Closed walks for free fermions on the infinite square-kagome lattice

Each site has one fermion mode, and the number of particles is free. Letters name the sites of a cell, subscripts give the cell's coordinates, and H is the sum of h over all translations. Enclose the ground-state energy per cell, e₀, for
  (a) h = (−2a₀₀†b₀₀ − 2b₀₀†c₀₀ − 2c₀₀†d₀₀ − 2a₀₀†d₀₀ − a₀₀†f₀₀ − b₀₀†f₀₀ − f₀₀†c₁₀ − f₀₀†d₁₀ − b₀₀†g₀₀ − c₀₀†g₀₀ − g₀₀†a₀₁ − g₀₀†d₀₁ + h.c.) + 2f₀₀†f₀₀ + 2g₀₀†g₀₀
  (b) h = (−a₀₀†b₀₀ − b₀₀†c₀₀ − c₀₀†d₀₀ − a₀₀†d₀₀ − a₀₀†f₀₀ − b₀₀†f₀₀ − f₀₀†c₁₀ − f₀₀†d₁₀ − b₀₀†g₀₀ − c₀₀†g₀₀ − g₀₀†a₀₁ − g₀₀†d₀₁ + h.c.) + 2a₀₀†a₀₀ + 2b₀₀†b₀₀ + 2c₀₀†c₀₀ + 2d₀₀†d₀₀ + 2f₀₀†f₀₀ + 2g₀₀†g₀₀

Bounds, including intermediate ones, are rounded outwards (lower ones down, upper ones up). Percentages come from the rounded numbers as printed.

(a) Let T be the one-particle matrix, with traces per cell. Filling its negative levels gives e₀ = (tr T − S)/2, with S = tr |T|. S is bounded through the traces of powers of T, which are sums over closed walks. Here tr T = 4. Applied to each site's unit vector, T, T² and T³ give the nonzero amplitudes (with × marking repeats)
  site a (and b, c, d, in another order): {−2 ×2, −1 ×2}, {1 ×6, 2 ×2, 8, 10}, {−38 ×2, −13 ×2, −8, −5 ×2, −4, −2 ×12, −1 ×4}
  site f (and g): {−1 ×4, 2}, {1 ×4, 2 ×4, 8}, {−13 ×4, −5 ×4, −4 ×2, −1 ×8, 16}
Their squared norms add up to tr T² = 4·10 + 2·8 = 56, tr T⁴ = 4·178 + 2·84 = 880 and tr T⁶ = 4·3408 + 2·1072 = 15776. By Hölder's inequality, √((tr T²)³/tr T⁴) ≤ S ≤ √(n tr T²) for n sites. That is √(56³/880) ≤ S ≤ √(6·56), or 14.1266 ≤ S ≤ 18.3304.

By the rows' sums of absolute values, every level has a size x between 0 and 6. Sum over the levels a polynomial that is nonnegative there, and whose only odd power is x:
  (2x − 5)²(6 − x)(x + 11) = −4x⁴ + 339x² − 1445x + 1650, so S ≤ (−4·880 + 339·56 + 1650·6)/1445 = 1492/85 ≤ 17.5530
  (x² − 6x + 7)²(x² + 12x + 43) = x⁶ − 51x⁴ + 1191x² − 3024x + 2107, so S ≤ (15776 − 51·880 + 1191·56 + 2107·6)/3024 ≤ 16.6118
  x(x − 4)²(6 − x)(7x² + 98x + 400) = −7x⁶ + 524x⁴ − 16192x² + 38400x, so S ≥ (7·15776 − 524·880 + 16192·56)/38400 ≥ 14.4808
Finally, e₀ = (4 − S)/2.

Hence −6.3059 ≤ e₀ ≤ −5.2404, a gap of 15% of the upper bound's depth below the spectrum's mean (at 2). A grid of wavevectors gives −5.870 (uncertified).

(b) Here tr T = 12. Applied to each site's unit vector, T, T² and T³ give the nonzero amplitudes
  site a (and b, c, d): {−1 ×4, 2}, {−3 ×4, 1 ×6, 2, 8}, {−14 ×2, −13 ×2, −1 ×12, 3 ×2, 4 ×4, 8, 28}
  site f (and g): {−1 ×4, 2}, {−3 ×4, 1 ×8, 8}, {−13 ×4, −2 ×2, −1 ×8, 3 ×4, 4 ×4, 28}
So tr T² = 4·8 + 2·8 = 48, tr T⁴ = 4·110 + 2·108 = 656 and tr T⁶ = 4·1672 + 2·1576 = 9840. By Hölder's inequality, √(48³/656) ≤ S ≤ √(6·48), or 12.9840 ≤ S ≤ 16.9706.

Now x ≤ 6:
  (2x − 5)²(6 − x)(x + 11) = −4x⁴ + 339x² − 1445x + 1650, so S ≤ (−4·656 + 339·48 + 1650·6)/1445 ≤ 16.2962
  (x² − 5x + 5)²(x² + 10x + 30) = x⁶ − 35x⁴ + 575x² − 1250x + 750, so S ≤ (9840 − 35·656 + 575·48 + 750·6)/1250 = 15.184
Finally, e₀ = (12 − S)/2.

Hence −1.592 ≤ e₀ ≤ −0.4920, a gap of 17% of the upper bound's depth below the spectrum's mean (at 6). A grid of wavevectors gives −1.309.